Moment hierarchy for a compass-type model on the Pt₃O₄ net, K = (−1, −1, −1)

Spins 1/2 with Pauli matrices σ = (X, Y, Z) sit on the infinite Pt₃O₄ net (four- and three-coordinated sites). Its 3D cell has 14 sites (A1 to A4, B1, B2, C1 to C8), and C6(0,−1,1) is C6 shifted by (0,−1,1) cells. Each cell's 24 bonds form three symmetry classes:
class 1, K₁ = −1: x-bonds A1–C1, A1–C2, A2–C3, A2–C4, A3–C5, A3–C8, A4–C6(0,−1,1), A4–C7 (making three-site paths)
class 2, K₂ = −1: y-bonds A1–C7, A2–C2(0,−1,0), A3–C3, A4–C5(0,−1,0); z-bonds A1–C6(0,0,1), A2–C1, A3–C4(0,1,0), A4–C8 (making three-site paths)
class 3, K₃ = −1: y-bonds B1–C4(1,1,0), B1–C6, B2–C1(−1,0,0), B2–C8(0,0,−1); z-bonds B1–C2, B1–C5(1,0,−1), B2–C3, B2–C7(−1,0,−1) (making four-arm stars)
H = Σ K σᵞᵢσᵞⱼ counts each bond once. Here γ is the bond's own axis. Bound the ground-state energy per site, e.

Bounds and proved ranges are rounded outwards (lower ends down, upper ends up), and a tiny safety margin can shift even round values. Gaps and percentages come from the printed numbers.

Let k₁, k₂, k₃ be the means of ⟨σᵞσᵞ⟩ over each class. Then e = −(4/7)k₁ − (4/7)k₂ − (4/7)k₃. A symmetry that permutes the bonds' axes permutes X, Y and Z with them, by a rotation that includes time reversal if the permutation is odd. Squares give a first bound. Products are symmetrized, so that anticommuting strings cancel, and a string outside H is bounded by ±1.
Call C1 site 0 and A1, A2, B2(1,0,0) sites 1 to 3, with T₁ = X₀X₁, T₂ = Z₀Z₂ and T₃ = Y₀Y₃. For V = −1.7 + T₁ + T₂ + T₃,
  0 ≤ V² = 2.89 − 3.4 T₁ − 3.4 T₂ − 3.4 T₃ + T₁² + 2T₁T₂ + 2T₁T₃ + T₂² + 2T₂T₃ + T₃².
On average T₁ = k₁, T₂ = k₂, T₃ = k₃, T₁² = 1, T₁T₂ = 0, T₁T₃ = 0, T₂² = 1, T₂T₃ = 0 and T₃² = 1, so −3.4 k₁ − 3.4 k₂ − 3.4 k₃ ≥ −5.89.
Multiplying by 0.1681 gives e ≥ −0.99011 + R, with the remainder R = 0.00012 k₁ + 0.00012 k₂ + 0.00012 k₃ (rounded away from zero). Since k₁ ≥ −1, k₂ ≥ −1 and k₃ ≥ −1, R ≥ −0.00036. So e ≥ −0.9905.

Any state bounds e from above. These repeat a unit along the given cell vectors, perhaps with commuting or disjoint gates on top, so that interval arithmetic can evaluate them on the infinite lattice.
optimized unit | repeated by | e ≤
14 unentangled spins | (1,0,0) (0,1,0) (0,0,1) | −0.6998
14 spins with 24 commuting gates exp(−iθSᶻSᶻ), one a bond, in local axes | (1,0,0) (0,1,0) (0,0,1) | −0.8420
one 16-site and one 12-site cluster | (1,0,0) (0,2,0) (0,0,1) | −0.8086
one 14-site cluster joined by two 4-site and two 3-site gates | (1,0,0) (0,1,0) (0,0,1) | −0.8606

The matrix ⟨P†Q⟩ over any list of operators is positive semidefinite in every state. A ground state averaged over symmetries keeps its energy, so entries can be equated under translations and 8 point operations, and many vanish or coincide by spin symmetries and time reversal. Optimizing over the remaining entries, or moments, is a semidefinite program, whose dual certificate is verified in interval arithmetic. Lists are centred on A1, B1 and C1, with 1 included, and reach is the sum of an operator's sites' distances from the centre, in bonds. For example, with A1, C1, C7, C6(0,0,1) as sites 0 to 3, the matrix's real part includes
P \ Q | X₀ | X₁ | iY₀Z₃ | iZ₀Y₂
X₀ | 1 | k₁ | −k₂ | k₂
X₁ | k₁ | 1 | 0 | 0
iY₀Z₃ | −k₂ | 0 | 1 | 0
iZ₀Y₂ | k₂ | 0 | 0 | 1

rung | operators added (how many at each centre) | moments | e ≥ | relative gap to −0.8606 | uncertified k₁, k₂, k₃ | seconds
1 | X, Y, Z to reach 1 (15+15+12); H's own bond strings to reach 1 (4+4+3) | 5 | −0.9898 | 15% | 0.58, 0.58, 0.58 | <0.1
2 | X, Y, Z to reach 6 (639+639+657); H's own bond strings to reach 7 (84+84+84) | 867 | −0.9898 | 15% | 0.58, 0.58, 0.58 | 0.6
3 | other Pauli strings on bonds to reach 11 (2304+2304+2304) | 887 | −0.9783 | 14% | 0.62, 0.49, 0.60 | 0.7
4 | products of spins two steps apart to reach 4 (378+378+351) | 1184 | −0.9687 | 13% | 0.64, 0.47, 0.59 | 1
5 | three-spin products to reach 5 (486+486+567) | 1329 | −0.9226 | 7.2% | 0.59, 0.46, 0.57 | 2
6 | H's own bond strings to reach 9 (172+172+147); products of spins two steps apart to reach 8 (2538+2538+2349); three-spin products to reach 8 (1782+1782+1296) | 4283 | −0.9186 | 6.7% | 0.59, 0.45, 0.56 | 24
Three-spin products live on connected triples.

Starting from rung 5's −0.9226, each group of operators is either dropped or extended by one shell, and the extensions' gains were used to choose rung 6:
operators | e ≥ if dropped | next reach (how many) | moments | e ≥ if extended
X, Y, Z | −0.9231 | not run | – | –
H's own bond strings | −0.9244 | 9 (172+172+147) | 2408 | −0.9204
other Pauli strings on bonds | −0.9231 | not run | – | –
products of spins two steps apart | −0.9234 | 6 (1206+1206+1053) | 1559 | −0.9215
three-spin products | −0.9687 | 6 (1134+1134+1053) | 2226 | −0.9205
Dropping three-spin products costs most, 0.0461 or 74% of that rung's gap. Adding other Pauli strings on bonds gained 0.0115 at first, but only 0.0005 of that is lost by dropping them now.

Rung 6 raises the −0.9905 worked out above to −0.9186, with a separate certificate that isn't printed. So −0.9186 ≤ e ≤ −0.8606, which is 0.1608 to 0.2188 below the unentangled state's −0.6998. Diagonalizing 14 sites with periods (1,0,0) (0,1,0) (0,0,1) gives an uncertified −0.8894. Minimizing and maximizing a mean under rung 5 and e ≤ −0.8606 bounds it too.
symmetry-averaged mean | rung 6, uncertified | best trial state | proved range
k₁ | 0.592 | 0.668 | 0.279 to 0.837
k₂ | 0.453 | 0.339 | 0.191 to 0.642
k₃ | 0.562 | 0.499 | 0.369 to 0.644

At other values of K₂, rung 5 and a state with commuting gates, its repeating unit and angles chosen afresh for each row, give these bounds, beside the rung's uncertified means:
K₂ | e ≥ | e ≤ | relative gap | k₁ | k₂ | k₃
−1.75 | −1.1489 | −1.0404 | 10% | 0.42 | 0.58 | 0.57
−1.5 | −1.0681 | −0.9553 | 12% | 0.47 | 0.55 | 0.57
−1.25 | −0.9921 | −0.8898 | 11% | 0.53 | 0.51 | 0.57
−0.75 | −0.8615 | −0.8004 | 7.6% | 0.66 | 0.39 | 0.56
−0.5 | −0.8122 | −0.7714 | 5.3% | 0.73 | 0.29 | 0.54
0 | −0.7648 | −0.7538 | 1.5% | 0.82 | 0.00 | 0.52